Weighted clusters for the spin-1/2 Heisenberg model on a bond-depleted simple cubic lattice, J = (1, 0.5, 0.4)

Spins 1/2 sit on an infinite simple cubic lattice with 1/3 of its bonds removed. Its 3D cell has four sites (A1, A2, B1, B2), and A2(0,−1,0) is A2 shifted by (0,−1,0) cells. Each cell's eight bonds form three symmetry classes:
class 1, J₁ = 1: A1–A2(0,−1,0), A1–A2(0,0,1) (making chains)
class 2, J₂ = 0.5: A1–B1, A2–B2 (making dimers)
class 3, J₃ = 0.4: A1–B2, A1–B2(1,−1,0), A2–B1, A2–B1(−1,1,0) (making chains)
H = Σ J Sᵢ·Sⱼ counts each bond once, with ħ = 1. Bound the ground-state energy per site, e.

Bounds are rounded outwards (lower ones down, upper ones up), and a tiny safety margin can shift even round values. Unless stated otherwise, gaps and percentages come from the printed numbers.

Let c₁, c₂, c₃ be the means of ⟨S·S⟩ over each class. Then e = 0.5 c₁ + 0.25 c₂ + 0.4 c₃. Adding angular momenta shows 2c₁ + c₂ + c₃ ≥ −3/2 on a four-arm star (A1, B1, B2, A2(0,−1,0), A2(0,0,1)) and 2c₁ + c₂ + 2c₃ ≥ −7/4 on a five-arm star (A1, B1, B2, A2(0,−1,0), A2(0,0,1), B2(1,−1,0)). Multiplying by 0.1 and 0.15 and summing gives e ≥ −0.4125.

Any state bounds e from above. These repeat a unit along the given cell vectors, perhaps with commuting or disjoint gates on top, so that interval arithmetic can evaluate them on the infinite lattice.
optimized unit | repeated by | e ≤
eight unentangled spins | (1,0,−1) (1,−1,0) (0,1,1) | −0.2875 + 10⁻⁶
eight spins with 16 commuting gates exp(−iθSᶻSᶻ), one a bond, in local axes | (1,0,−1) (1,−1,0) (0,1,1) | −0.3648
one 16-site cluster | (1,1,0) (1,−1,0) (1,−1,−2) | −0.3462
one 16-site cluster joined by four 4-site gates | (2,−1,−1) (0,1,1) (0,1,−1) | −0.3682

For Anderson's cluster bound, spread one cell's total couplings, 2 for c₁, 1 for c₂ and 1.6 for c₃, over the matching terms in a cluster, to make an operator W. Averaged over its symmetry copies, ⟨W⟩ = 4e in the ground state, so e ≥ λ/4 for its lowest eigenvalue λ. The weights can be tuned, and other terms added with weights that cancel over equivalent places, since neither changes that average. These are six of 50 clusters tried with tuned weights, each the best trade-off of bound and simplicity in its size range, except V, picked as a weaker contrast:
I, A1 with its five neighbours and one further site: A1, A2(0,−1,0), A2(0,0,1), B2, B2(1,−1,0), B1, B2(0,−1,0)
II, a class-1 bond with seven of its eight neighbours: A1, A2(0,−1,0), B1, B1(−1,0,0), B1(0,−1,0), B2(0,−1,0), B2, B2(1,−1,0), A1(0,−1,−1)
III, a class-1 bond with seven of its eight neighbours and two further sites: A1, A2(0,−1,0), B1, B1(−1,0,0), B1(0,−1,0), B2(0,−1,0), B2, B2(1,−1,0), A1(0,−1,−1), A2, A2(1,−1,0)
IV, B1 with two of its three neighbours and ten further sites: B1, A2, A2(1,−1,0), B2, B2(1,−1,0), B1(1,−1,0), B1(−1,1,0), A1(1,0,0), A1(0,1,0), A1(0,0,−1), A1(1,−1,−1), B2(1,0,0), B2(1,−1,−1)
V, A1 with four of its five neighbours and eight further sites: A1, A2(0,−1,0), A2(0,0,1), B2, B2(1,−1,0), A2, A2(1,−1,0), B2(0,−1,0), B2(0,0,1), A1(1,−1,0), A1(−1,1,0), B1(1,−1,0), B1(−1,1,0)
VI, B1 with its three neighbours and twelve further sites: B1, A1, A2, A2(1,−1,0), B2, B2(1,−1,0), A2(0,−1,0), A2(0,0,1), B1(1,−1,0), B1(−1,1,0), A1(1,0,0), A1(0,1,0), A1(0,0,−1), A1(1,−1,−1), B2(1,0,0), B2(1,−1,−1)

The table has certified lower bounds on e, with the number of free weights in brackets. The gap is from a row's best bound to the best trial state's energy, relative to that energy's magnitude, 0.3682.
cluster | sites | bonds by class | equal weights | tuned weights | added pair terms | added four-site terms | gap | seconds
I | 7 | 2+2+2 | −0.4275 | −0.4040 (2) | −0.4039 (5) | −0.4039 (15) | 9.7% | <0.1
II | 9 | 2+2+4 | −0.4237 | −0.4040 (3) | −0.4037 (10) | −0.4037 (68) | 9.6% | 0.3
III | 11 | 2+4+6 | −0.4528 | −0.4035 (5) | −0.3983 (12) | −0.3983 (70) | 8.2% | 1
IV | 13 | 4+2+8 | −0.4245 | −0.4022 (2) | −0.3947 (7) | not run | 7.2% | 0.6
V | 13 | 2+6+6 | −0.5106 | −0.4426 (4) | −0.4389 (9) | not run | 19% | 0.8
VI | 16 | 6+3+10 | −0.4170 | −0.3976 (5) | −0.3910 (16) | not run | 6.2% | 19
On VI, tuned weights close 40% of the gap from −0.4170 and added pair terms 14%. The 11 sites of III beat the 13 of V by 0.0406.

Number the sites of VI from 1 to 16. Each row's terms share its weight evenly.
for | terms | equal weight | mean in a ground state of that W | tuned weight
c₁ | 2–7, 2–8 | 2/3 | −0.409 | 0.8
c₁ | 3–12, 3–13, 4–11, 4–14 | 4/3 | −0.360 | 1.2
c₂ | 1–2 | 1/3 | −0.372 | 0.4
c₂ | 3–5, 4–6 | 2/3 | −0.415 | 0.6
c₃ | 1–3, 1–4 | 0.32 | −0.235 | 0.6
c₃ | 2–5, 2–6 | 0.32 | −0.228 | 0.6
c₃ | 3–10, 4–9 | 0.32 | −0.262 | 0.4
c₃ | 11–15, 12–15, 13–16, 14–16 | 0.64 | −0.442 | 0
Equal weights let c₃ be −0.442 on 11–15 but −0.228 on the equivalent 2–5. Tuning gives these two terms the weights 0 and 0.30, and both means become −0.297 in a mixture of the tuned W's lowest states. For total Sᶻ = 3, 4, 5, 6, 7, W's lowest levels are −1.5907, −1.5907, −1.5907, −0.8302, 0.0107, and no other sector goes below the least of them. With these rounded weights, interval Cholesky factorization proves W ≥ −1.5908, so e ≥ −0.3977. The table's −0.3976 comes from a separate certificate, with the weights tuned to seven decimals.

That optimum still tells apart operators that the lattice makes equivalent. Added terms equalize the sets (a), (b) and (c) in turn, each the best of up to four tried, using five of the eleven further free weights.
set | added terms | mean just before its turn | weight
(a) | S·S on 1–11, 1–12, 1–13, 1–14 | 0.224 | −0.6
(a) | S·S on 3–15, 3–16, 4–15, 4–16 | 0.212 | −0.03
(a) | S·S on 5–7, 5–8, 6–7, 6–8 | 0.236 | 0.36
(a) | S·S on 9–11, 9–14, 10–12, 10–13 | 0.247 | 0.27
(b) | S·S on 3–4 | 0.162 | −0.28
(b) | S·S on 11–12, 13–14 | 0.216 | 0.28
(c) | S·S on 1–7, 1–8 | 0.227 | −0.2
(c) | S·S on 5–12, 5–13, 6–11, 6–14 | 0.237 | 0.2
The eight earlier weights are now 0.53, 1.47, 0.36, 0.64, 0.64, 0.41, 0.52, 0.03. With this rounding, W ≥ −1.5657, so e ≥ −0.3915, a gain of 0.0062. With unrounded weights, the three steps bring 55%, 40% and 5% of the gain. The table's −0.3910 comes from a separate certificate, with all 16 free weights tuned to seven decimals.

The best lower bound is the table's entry for VI with added pair terms, whose certificate isn't printed. So −0.3910 ≤ e ≤ −0.3682, which is 0.0807 to 0.1035 below the unentangled state's −0.2875. Quantum Monte Carlo on 864 sites at temperature 1/40 gives an uncertified −0.3732 ± 0.0001, 78% of the way from the lower bound to the upper.
uncertified mean | optimum of cluster VI | best trial state | difference × coefficient in e
c₁ | −0.3812 | −0.3527 | 0.0143
c₂ | −0.3401 | −0.3264 | 0.0034
c₃ | −0.2883 | −0.2759 | 0.0050
The last column adds up to 0.0227, which differs from cluster VI's gap of 0.0228 owing to rounding.

Retuning cluster IV, without added terms, at other values of J₃ gives these bounds, beside its uncertified means:
J₃ | e ≥ | c₁ | c₂ | c₃
−0.2 | −0.3519 | −0.41 | −0.42 | 0.20
0 | −0.3126 | −0.42 | −0.42 | 0.001
0.2 | −0.3483 | −0.40 | −0.40 | −0.23
0.6 | −0.4677 | −0.34 | −0.35 | −0.35
0.8 | −0.5405 | −0.31 | −0.32 | −0.38
1.2 | −0.6998 | −0.27 | −0.28 | −0.41
Used as a trial state at another J₃, the original ground state has energy e + (c₃)(J₃ − 0.4), which can't be below that row's bound. Since e ≤ −0.3682, J₃ = 1.2 gives c₃ ≥ (−0.6998 + 0.3682)/0.8 ≥ −0.415 and J₃ = 0 gives c₃ ≤ (−0.3126 + 0.3682)/(−0.4) ≤ −0.139.